A moment bootstrap for the t–J model on the honeycomb lattice at n = 1/2

Spin-½ electrons move on an infinite two-dimensional lattice with sites A and B in each cell, and the operators c are projected so that no site is doubly occupied. Each cell's bonds, with the far end's cell offset in brackets, are A–B, B–A(1,0), B–A(0,1). Each site has three bonds.

  H = Σ_bonds [−t T_ij + J(S_i·S_j − (1/4) n_i n_j)],

with T_ij = Σ_σ (c†_iσ c_jσ + h.c.), n_i = n_i↑ + n_i↓ and S_i the spin at i. Here t = 1 and J = 2. There are n = 1/2 electrons per site, or 1 per cell, and e is the ground-state energy per site. Which families of operators raise the lower bound on e most?

Bounds on e are rounded outwards (lower ones down, upper ones up), and a tiny safety margin can shift even round values. Gaps and percentages come from the rounded bounds.

For any operators O_a, the matrix ⟨O_a† O_b⟩ is positive semidefinite. The expectation values (moments) of a ground state averaged over the symmetries of H obey this. So the least energy of all symmetric moments that do, and that have the given density, is a lower bound, which a sum of squares certifies. Sites are named by position, so B10 is site B of cell (1,0). The equation of motion
  [c↑(A11), H] = −[c↑(B01) + c↑(B10) + c↑(B11)] − 0.5 [n(B01) + n(B10) + n(B11)] c↑(A11) + ([S(B01) + S(B10) + S(B11)]·σ c(A11))↑ + 0.5 n(A11) [c↑(B01) + c↑(B10) + c↑(B11)] − (S(A11)·σ [c(B01) + c(B10) + c(B11)])↑
suggests which O to try, with σ the Pauli matrices.

Positive density matrices on single bonds, kept throughout, give e ≥ −1.5001. At that optimum the amplitudes g = ⟨c†_i↑ c_j↑⟩ around a site have Σg² = 3 × 0.0288² ≈ 0.002, within Pauli's limit ⟨n↑⟩(1 − ⟨n↑⟩) = 0.250 × 0.750 ≈ 0.188. Operators are taken from windows: those of radius 0 to 5, counted in bonds, around the sites A00 B00 hold 2, 6, 14, 24, 38 and 54 sites. Taking as O every c_i and c†_i in the largest window gains nothing at this precision. That optimum has Σg² = 3 × 0.010² ≈ 0.0003. The site is empty, spin up or spin down with probabilities 0.500, 0.250 and 0.250, and Cauchy–Schwarz limits Σg² to 0.500 × 0.250 ≈ 0.125.

Upper bounds come from trial states. Uncorrelated sites, filled at random, have energy −0.1875. A Fermi sea with one fixed spin direction on each site (a net spin of 0.25 per site) gives e ≤ −0.7872. Separate strips holding 11/12 of the bonds, in matrix-product states of bond dimension 120, give e ≤ −1.0417. A gap is the distance from a lower bound to −1.0417, relative to the energy −0.1875 + 1.0417 = 0.8542 gained over the uncorrelated sites.

Each round now tries every remaining family and keeps the best. One-site operators fill the window of radius 4, and the others that of radius 3, which has 27 bonds. Here a pair i, j is a bond; a triple i, j, k is any three connected sites; l is two bonds from i; ñ_i = n_i − 2/3. Adjoints and all spin components are included. The 5-site ρ is the density matrix of the sites A01 B01 A10 B10 A11. A ground state also has ⟨[H, O]⟩ = 0, which is tried for number-conserving O of low degree whose equation needs no new moments. Each entry is the rise of the rounded lower bound, in percent of the distance 0.4584 from −1.5001 to the upper bound, and 0 stands for anything under 0.05.
family | new moments at first | round 1 | round 2 | round 3 | round 4 | round 5
{n_i, S_i, c†_i c_j} | 172 | 0 | 6.0 | 0 | 0 | 0
c_i c_j | 40 | 0 | 0 | 0 | 0 | 0
ñ_i c_j | 126 | 0 | 9.9 | 3.7 | kept | kept
S_i c_j | 187 | 48.2 | kept | kept | kept | kept
S_i S_j | 59 | 0 | 0 | 0 | 0 | 0
ñ_i ñ_j | 21 | 0 | 0 | 0 | 0 | 0
c_i c_j c_k | 249 | 0 | 0 | 0 | 0.1 | 0.2
c†_i c_l | 224 | 0 | 0 | 0 | 0 | 0
ñ_i c_l | 305 | 0 | 0.1 | 0.4 | 0.4 | kept
S_i S_l | 169 | 0 | 0 | 0 | 0 | 0
5-site ρ | 242 | 43.8 | 10.6 | kept | kept | kept
⟨[H, O]⟩ = 0 | 0 | no equations | no equations | no equations | 0 | 0
Once S_i c_j is in, the gain from ñ_i c_j grows from 0% to 9.9%. Once S_i c_j is in, the gain from {n_i, S_i, c†_i c_j} grows from 0% to 6.0%. Most of what 5-site ρ offered in round 1 is also supplied by S_i c_j.

In the ladder each row adds to those above it. The last columns are some uncertified means at one optimum. Sums and limits use their unrounded values.
added | moments | largest matrix | seconds for this solve alone | lower bound | gap | T_ij | S_i·S_j | n_i n_j | Σg² | its Cauchy–Schwarz limit
bonds only | 4 | 2 | <0.1 | −1.5001 | 54% | 0.115 | −0.332 | 0.442 | 0.002 | 0.125
c_i | 35 | 54 | <0.1 | −1.5001 | 54% | 0.039 | −0.360 | 0.481 | 0.0003 | 0.125
S_i c_j | 222 | 108 | 0.9 | −1.2791 | 28% | 0.466 | −0.127 | 0.265 | 0.041 | 0.125
5-site ρ | 447 | 108 | 0.9 | −1.2307 | 22% | 0.468 | −0.116 | 0.242 | 0.041 | 0.125
ñ_i c_j | 648 | 162 | 3 | −1.2137 | 20% | 0.492 | −0.104 | 0.217 | 0.045 | 0.125
ñ_i c_l | 1270 | 258 | 19 | −1.2117 | 20% | 0.489 | −0.105 | 0.218 | 0.045 | 0.125
c_i c_j c_k | 1491 | 258 | 21 | −1.2110 | 20% | 0.486 | −0.106 | 0.219 | 0.044 | 0.125
A spin with three neighbours has Σ_j S_i·S_j ≥ −1.25. In the row 'c_i', a site holds a spin with probability 0.500, which allows −0.625, yet the sum is −1.081. The later rows respect this to 0.01.

From the bound −1.2110 after round 5, leaving out c_i costs 0.0865; S_i c_j costs 0.0739; ñ_i c_j costs 0.0180; 5-site ρ costs 0.0039; ñ_i c_l costs 0.0021; c_i c_j c_k costs 0.0007.

The gap 0.1693 of the best bound splits among the terms of H by the difference of their uncertified means:
term | coefficient per site | mean in the bound | in the best trial state | part of the gap
T_ij | −1.5 | 0.4862 | 0.4211 | 0.098
S_i·S_j | 3 | −0.1058 | −0.0840 | 0.065
n_i n_j | −0.75 | 0.2190 | 0.2107 | 0.006

Result: −1.2110 ≤ e ≤ −1.0417, a gap of 20%. The best mean-field energy found, −0.7872, is too high by 0.2545 to 0.4238.